Order of two Bloch levels at k = (1/2, 1/2, 0) in a body-centred orthorhombic lattice with space group I222

A particle in the infinite continuum has H = −∇² + V, with

V = −0.4 C₁ − 0.5 C₂ − 0.5 C₃ − 0.4 C₄
C₁ = cos x cos z
C₂ = cos y cos z
C₃ = cos 2z
C₄ = sin x sin y sin 2z

The coordinates are the phases bᵢ·r of the conventional cell's reciprocal basis, so ∇² = ∂x² + 1.5∂y² + 0.5∂z², with energies in units of ħ²b₁²/2m. Reciprocal vectors G = (h, j, l) have integer entries with h + j + l even, and |G|² = h² + 1.5j² + 0.5l².

At Bloch vector k = (1/2, 1/2, 0), sector A is odd under (x, y, z) → (−x, −y, z). Sector B is even under (−x, −y, z). Bound their lowest levels, E_A and E_B, and Δ = E_B − E_A.

Bounds are rounded outwards (lower ones down, upper ones up). Percentages, and bounds on Δ for this V, come from the printed numbers.

Term by term V ≥ −(0.4×1 + 0.5×1 + 0.5×1 + 0.4×1) = −1.8, and subdividing the cell proves V ≥ v = −1.41.

Sector A has symmetrized waves of kinetic energy 0.625, 1.125, 1.125, …, of which 17 are needed.

function | kinetic energy t | mean square
f₁ = sin(x/2 + y/2) | 0.625 | 1/2
f₂ = sin(x/2 − y/2) cos z | 1.125 | 1/4
f₃ = sin(x/2 + y/2) sin 2z | 2.625 | 1/4
f₄ = sin(x/2 + y/2) cos 2z | 2.625 | 1/4
f₅ = sin(3x/2 + y/2) cos z | 3.125 | 1/4
f₆ = sin(x/2 + 3y/2) cos z | 4.125 | 1/4
f₇ = sin(3x/2 − y/2) sin 2z | 4.625 | 1/4
f₈ = sin(x/2 − y/2) cos 3z | 5.125 | 1/4
f₉ = sin(x/2 − 3y/2) sin 2z | 5.625 | 1/4
f₁₀ = sin(3x/2 + y/2) cos 3z | 7.125 | 1/4
f₁₁ = sin(3x/2 + 3y/2) sin 2z | 7.625 | 1/4
f₁₂ = sin(x/2 + 3y/2) cos 3z | 8.125 | 1/4
f₁₃ = sin(x/2 + y/2) sin 4z | 8.625 | 1/4
f₁₄ = sin(x/2 + y/2) cos 4z | 8.625 | 1/4
f₁₅ = sin(3x/2 − y/2) sin 4z | 10.625 | 1/4
f₁₆ = sin(x/2 − 3y/2) sin 4z | 11.625 | 1/4
f₁₇ = sin(3x/2 + 3y/2) sin 4z | 13.625 | 1/4

C₁f₁ = −(1/2) f₂ + (1/2) f₅
C₂f₁ = (1/2) f₂ + (1/2) f₆
C₃f₁ = f₄
C₄f₁ = (1/4) f₃ + (1/4) f₇ − (1/4) f₉ − (1/4) f₁₁
Vf₁ = −0.05 f₂ − 0.1 f₃ − 0.5 f₄ − 0.2 f₅ − 0.25 f₆ − 0.1 f₇ + 0.1 f₉ + 0.1 f₁₁
C₁f₄ = −(1/4) f₂ + (1/4) f₅ − (1/4) f₈ + (1/4) f₁₀
C₂f₄ = (1/4) f₂ + (1/4) f₆ + (1/4) f₈ + (1/4) f₁₂
C₃f₄ = (1/2) f₁ + (1/2) f₁₄
C₄f₄ = (1/8) f₁₃ + (1/8) f₁₅ − (1/8) f₁₆ − (1/8) f₁₇
Vf₄ = −0.25 f₁ − 0.025 f₂ − 0.1 f₅ − 0.125 f₆ − 0.025 f₈ − 0.1 f₁₀ − 0.125 f₁₂ − 0.05 f₁₃ − 0.25 f₁₄ − 0.05 f₁₅ + 0.05 f₁₆ + 0.05 f₁₇

So f₁ has energy θ = 0.625, and squared couplings (after normalization) w₂ = 0.05²/2 = 0.00125, w₃ = 0.1²/2 = 0.005, w₄ = 0.5²/2 = 0.125, w₅ = 0.2²/2 = 0.02, w₆ = 0.25²/2 = 0.03125, w₇ = 0.1²/2 = 0.005, w₉ = 0.1²/2 = 0.005 and w₁₁ = 0.1²/2 = 0.005. Orthogonal to f₁ and f₄, H ≥ t + v ≥ 1.125 − 1.41 = −0.285. So E = −0.287 is a lower bound if the Schur complement of H − E on f₁ and f₄ is nonnegative. Each other function lowers that by at most the product of its couplings over t + v − E, which leaves 1/2 × [[a, b], [b, c]], with
a = 0.912 − 0.00125/0.002 − 0.005/1.502 − 0.02/2.002 − 0.03125/3.002 − 0.005/3.502 − 0.005/4.502 − 0.005/6.502 ≥ 0.2599
c = 1.456 − 0.0003125/0.002 − 0.005/2.002 − 0.0078125/3.002 − 0.0003125/4.002 − 0.005/6.002 − 0.0078125/7.002 − 0.0325/7.502 − 0.00125/9.502 − 0.00125/10.502 − 0.00125/12.502 ≥ 1.2879
|b| = |−0.25 − 0.000625/0.002 − 0.01/2.002 − 0.015625/3.002| ≤ 0.5727
As a > 0 and ac ≥ b², E_A ≥ −0.287. From above, f₁ + u f₄ has energy (0.625 − 0.5 u + 1.3125 u²)/(1 + 0.5 u²), and u = 0.24 gives E_A ≤ 0.565.

Sector B starts at t = 0.625, 1.125, 1.125, …, of which 22 are needed.

function | t | mean square
g₁ = cos(x/2 + y/2) | 0.625 | 1/2
g₂ = cos(x/2 − y/2) cos z | 1.125 | 1/4
g₃ = cos(x/2 − y/2) sin z | 1.125 | 1/4
g₄ = cos(3x/2 − y/2) | 2.625 | 1/2
g₅ = cos(x/2 + y/2) cos 2z | 2.625 | 1/4
g₆ = cos(x/2 + y/2) sin 2z | 2.625 | 1/4
g₇ = cos(3x/2 + y/2) cos z | 3.125 | 1/4
g₈ = cos(3x/2 + y/2) sin z | 3.125 | 1/4
g₉ = cos(x/2 − 3y/2) | 3.625 | 1/2
g₁₀ = cos(x/2 + 3y/2) cos z | 4.125 | 1/4
g₁₁ = cos(x/2 + 3y/2) sin z | 4.125 | 1/4
g₁₂ = cos(3x/2 − y/2) cos 2z | 4.625 | 1/4
g₁₃ = cos(3x/2 − y/2) sin 2z | 4.625 | 1/4
g₁₄ = cos(x/2 − y/2) cos 3z | 5.125 | 1/4
g₁₅ = cos(x/2 − y/2) sin 3z | 5.125 | 1/4
g₁₆ = cos(x/2 − 3y/2) cos 2z | 5.625 | 1/4
g₁₇ = cos(x/2 − 3y/2) sin 2z | 5.625 | 1/4
g₁₈ = cos(3x/2 − 3y/2) sin z | 6.125 | 1/4
g₁₉ = cos(3x/2 + y/2) sin 3z | 7.125 | 1/4
g₂₀ = cos(3x/2 + 3y/2) sin 2z | 7.625 | 1/4
g₂₁ = cos(x/2 + 3y/2) sin 3z | 8.125 | 1/4
g₂₂ = cos(3x/2 − 3y/2) sin 3z | 10.125 | 1/4

C₁g₁ = (1/2) g₂ + (1/2) g₇
C₂g₁ = (1/2) g₂ + (1/2) g₁₀
C₃g₁ = g₅
C₄g₁ = −(1/4) g₆ + (1/4) g₁₃ + (1/4) g₁₇ − (1/4) g₂₀
Vg₁ = −0.45 g₂ − 0.5 g₅ + 0.1 g₆ − 0.2 g₇ − 0.25 g₁₀ − 0.1 g₁₃ − 0.1 g₁₇ + 0.1 g₂₀
C₁g₂ = (1/4) g₁ + (1/4) g₄ + (1/4) g₅ + (1/4) g₁₂
C₂g₂ = (1/4) g₁ + (1/4) g₅ + (1/4) g₉ + (1/4) g₁₆
C₃g₂ = (1/2) g₂ + (1/2) g₁₄
C₄g₂ = (1/8) g₃ − (1/8) g₈ − (1/8) g₁₁ + (1/8) g₁₅ + (1/8) g₁₈ − (1/8) g₁₉ − (1/8) g₂₁ + (1/8) g₂₂
Vg₂ = −0.225 g₁ − 0.25 g₂ − 0.05 g₃ − 0.1 g₄ − 0.225 g₅ + 0.05 g₈ − 0.125 g₉ + 0.05 g₁₁ − 0.1 g₁₂ − 0.25 g₁₄ − 0.05 g₁₅ − 0.125 g₁₆ − 0.05 g₁₈ + 0.05 g₁₉ + 0.05 g₂₁ − 0.05 g₂₂

Here θ = 0.625, and w₂ = 0.45²/2 = 0.10125, w₅ = 0.5²/2 = 0.125, w₆ = 0.1²/2 = 0.005, w₇ = 0.2²/2 = 0.02, w₁₀ = 0.25²/2 = 0.03125, w₁₃ = 0.1²/2 = 0.005, w₁₇ = 0.1²/2 = 0.005 and w₂₀ = 0.1²/2 = 0.005. Keeping g₁ and g₂, with E = −0.29 below 1.125 − 1.41:
a = 0.915 − 0.13/1.505 − 0.02/2.005 − 0.03125/3.005 − 0.005/3.505 − 0.005/4.505 − 0.005/6.505 ≥ 0.804
c = 0.5825 − 0.00125/0.005 − 0.0353125/1.505 − 0.00125/2.005 − 0.015625/2.505 − 0.00125/3.005 − 0.005/3.505 − 0.0325/4.005 − 0.0078125/4.505 − 0.00125/5.005 − 0.00125/6.005 − 0.00125/7.005 − 0.00125/9.005 ≥ 0.289
|b| = |−0.225 − 0.05625/1.505| ≤ 0.263
As a > 0 and ac ≥ b², E_B ≥ −0.29. From above, g₁ + u g₂ has energy (0.625 − 0.45 u + 0.4375 u²)/(1 + 0.5 u²), and u = 0.96 gives E_B ≤ 0.41.

So far −0.855 ≤ Δ ≤ 0.697, which leaves the order open. Now let P project on a sector's n functions of least kinetic energy, listed above or not. Ritz's upper bound ignores the rest. Schur's lower bound keeps the couplings to them, but lowers V to −1.41 among them. Aronszajn's lowers W = V + 1.41 ≥ 0 to WP(PWP)⁻¹PW, and also bounds the second level, which Temple's inequality needs.

sector | n | Ritz (upper) | Schur | Aronszajn | Temple | (upper − best lower)/splitting | time
A | 1 | 0.63 | −0.29 | −0.29 | no bound | 391% | 5 ms
A | 3 | 0.63 | 0.42 | 0.44 | −0.62 | 81% | 5 ms
A | 8 | 0.547 | 0.523 | 0.524 | 0.320 | 9.8% | 6 ms
A | 18 | 0.5324 | 0.5305 | 0.5305 | 0.4962 | 0.81% | 7 ms
A | 41 | 0.530924 | 0.530857 | 0.530857 | 0.528640 | 0.028% | 12 ms
A | 93 | 0.53086523 | 0.53086494 | 0.53086494 | 0.53084797 | 0.00012% | 28 ms
B | 1 | 0.63 | −0.40 | −0.33 | no bound | 408% | 3 ms
B | 3 | 0.41 | 0.19 | 0.22 | −0.09 | 81% | 3 ms
B | 8 | 0.320 | 0.286 | 0.288 | 0.180 | 14% | 3 ms
B | 18 | 0.2974 | 0.2951 | 0.2951 | 0.2785 | 0.98% | 4 ms
B | 41 | 0.295591 | 0.295492 | 0.295494 | 0.294235 | 0.041% | 7 ms
B | 93 | 0.29550467 | 0.29550366 | 0.29550367 | 0.29548138 | 0.00042% | 19 ms

Hence −0.23536156 ≤ Δ ≤ −0.23536027, and B is lower. Among all the levels at this k (uncertified), E_A is band 2 and E_B is band 1.

First-order perturbation theory gives Δ = 0, missing the splitting. Second order gives 0.625 − 0.00125/0.5 − 0.13/2 − 0.02/2.5 − 0.03125/3.5 − 0.005/4 − 0.005/5 − 0.005/7 ≈ 0.5376 for A, which is provably too high, by about 2.9% of |Δ|. For B it gives 0.625 − 0.10125/0.5 − 0.13/2 − 0.02/2.5 − 0.03125/3.5 − 0.005/4 − 0.005/5 − 0.005/7 ≈ 0.3376, which is provably too high, by about 18% of |Δ|.

With λV in place of V, the two unrounded second-order sums predict Δ ≈ −0.2 λ².

λ | predicted | certified Δ
−1 | −0.200 | [−0.0906, −0.0905]
0.25 | −0.0125 | [−0.0147, −0.0146]
0.5 | −0.0500 | [−0.0632, −0.0631]
1 | −0.200 | [−0.236, −0.235]
2 | −0.800 | [−0.636, −0.635]
4 | −3.20 | [−1.27, −1.26]